Counting the levels of a linear potential with an exponential centre

In the continuum in three dimensions, H = −∇² + V(r) (ħ = 1, mass ½), with V(r) = r − 10e^(−3r). For E = 7, 6 and 4.4, limit the number N(ℓ) of levels below E with angular momentum ℓ, and the total Σ(2ℓ + 1)N(ℓ).

Limits and their constants are rounded outwards to the digits shown (lower ones down, upper ones up), before being turned into whole counts; bounds on q may have an extra margin. The tables' limits and the percentages come from the printed numbers.

In t = ln r, N(ℓ) counts the levels of −d²/dt² − q below −λ², where λ = ℓ + ½ and q = r²(E − V). At E = 7, q = r²(7 − r + 10e^(−3r)), which peaks at r ≈ 4.7 and vanishes at 7.00. As q ≤ 50.82 ≤ 7.5², only ℓ ≤ 6 can count (Hardy). Each nodal interval needs its own share of ∫q₊^p dt, where q₊ = max(q, 0) (Bargmann for p = 1, otherwise Glaser–Martin–Grosse–Thirring):
∫q₊ dt ≈ 58.278, times 1/2, gives N ≤ 29.14/λ
∫q₊² dt ≈ 1969.7, times 3/16, gives N ≤ 369.4/λ³
∫q₊⁴ dt ≈ 3498200, times 945/8192, gives N ≤ 403600/λ⁷
∫√q₊ dt ≈ 12.911, times 2/π, gives N ≤ 8.22, as V is monotonic (Calogero–Cohn)
Solvable wells in t, with y ∝ r^b, give both limits. Morse's c + A(2y − y²) has ⌈(√A − √(λ² − c))/|b| − ½⌉ levels. A negative count means none. Interval arithmetic proves:
(a) Aimed at ℓ = 0, y = (r/4.7)² allows q ≥ 50(2y − y²), so N ≥ ⌈3.035 − λ/2⌉.
(b) Aimed at ℓ = 0, y = (r/4.7)^(3/2) allows q ≤ 52(2y − y²), so N ≤ ⌈4.308 − 2λ/3⌉.
The table has the three integral limits that depend on λ, which are to be rounded down, and the lettered ones, which are to be rounded up. Then come the range that all the limits prove, Calogero and Cohn's included, and the true N from a validated node count.
ℓ | p=1 | p=2 | p=4 | (a) | (b) | proved | N
0 | 58.3 | 2960 | 51700000 | 2.78 | 3.98 | 3–4 | 4
1 | 19.5 | 110 | 23700 | 2.28 | 3.31 | 3–4 | 3
2 | 11.7 | 23.7 | 662 | 1.78 | 2.65 | 2–3 | 3
3 | 8.33 | 8.62 | 62.8 | 1.28 | 1.98 | 2 | 2
4 | 6.48 | 4.06 | 10.9 | 0.78 | 1.31 | 1–2 | 2
5 | 5.30 | 2.23 | 2.66 | 0.28 | 0.65 | 1 | 1
6 | 4.49 | 1.35 | 0.83 | −0.22 | −0.02 | 0 | 0
The total, 71, is bracketed by 3 + 9 + 10 + 14 + 9 + 11 = 56 and 4 + 12 + 15 + 14 + 18 + 11 = 74. For ℓ ≤ 6, Bargmann alone allows 387, and all the integrals 186. Numerically, as λ rises from ½, N drops at λ ≈ 1.05, 2.74, 4.51 and 6.26. These have Σλ ≈ 14.56 and Σλ³ ≈ 358.8, which are 50% and 97% of their Lieb–Thirring limits, 29.14 and 369.4.

At E = 6, q = r²(6 − r + 10e^(−3r)), which peaks at r ≈ 4.0 and vanishes at 6.00. As q ≤ 32.01 ≤ 6.5², only ℓ ≤ 5 can count. The integrals are about 37.111, 784.98, 551130 and 10.399, so N ≤ 18.56/λ, 147.2/λ³, 63580/λ⁷ and 6.63.
(a) Aimed at ℓ = 0, y = (r/4)² allows q ≥ 32(2y − y²), so N ≥ ⌈2.328 − λ/2⌉.
(b) Aimed at ℓ = 0, y = (r/4)^(3/2) allows q ≤ 0.01 + 32(2y − y²), so N ≤ ⌈3.272 − 2√(λ² − 0.01)/3⌉.
ℓ | p=1 | p=2 | p=4 | (a) | (b) | proved | N
0 | 37.2 | 1180 | 8140000 | 2.07 | 2.95 | 3 | 3
1 | 12.4 | 43.7 | 3730 | 1.57 | 2.28 | 2–3 | 2
2 | 7.43 | 9.43 | 105 | 1.07 | 1.61 | 2 | 2
3 | 5.31 | 3.44 | 9.89 | 0.57 | 0.94 | 1 | 1
4 | 4.13 | 1.62 | 1.71 | 0.07 | 0.28 | 1 | 1
5 | 3.38 | 0.89 | 0.42 | −0.43 | −0.39 | 0 | 0
The total, 35, is bracketed by 3 + 6 + 10 + 7 + 9 = 35 and 3 + 9 + 10 + 7 + 9 = 38.

At E = 4.4, q = r²(4.4 − r + 10e^(−3r)), which peaks at r ≈ 2.9 and vanishes at 4.40. As q ≤ 12.64 ≤ 4.5², only ℓ ≤ 3 can count. The integrals are about 15.3084, 125.95, 13601 and 6.8355, so N ≤ 7.655/λ, 23.62/λ³, 1569/λ⁷ and 4.36.
(a) Aimed at ℓ = 2, y = (r/2.9)² allows q ≥ −0.39 + 13(2y − y²), so N ≥ ⌈1.302 − √(λ² + 0.39)/2⌉.
(b) Aimed at ℓ = 0, y = (r/3)² allows q ≥ 12(2y − y²), so N ≥ ⌈1.232 − λ/2⌉.
(c) Aimed at ℓ = 0, y = (r/2.9)^(3/2) allows q ≤ 13(2y − y²), so N ≤ ⌈1.904 − 2λ/3⌉.
ℓ | p=1 | p=2 | p=4 | (a) | (b) | (c) | proved | N
0 | 15.4 | 189 | 201000 | 0.90 | 0.98 | 1.58 | 1–2 | 2
1 | 5.11 | 6.999 | 91.9 | 0.48 | 0.48 | 0.91 | 1 | 1
2 | 3.07 | 1.52 | 2.58 | 0.01 | −0.02 | 0.24 | 1 | 1
3 | 2.19 | 0.56 | 0.25 | −0.48 | −0.52 | −0.42 | 0 | 0
The total, 10, is bracketed by 1 + 3 + 5 = 9 and 2 + 3 + 5 = 10.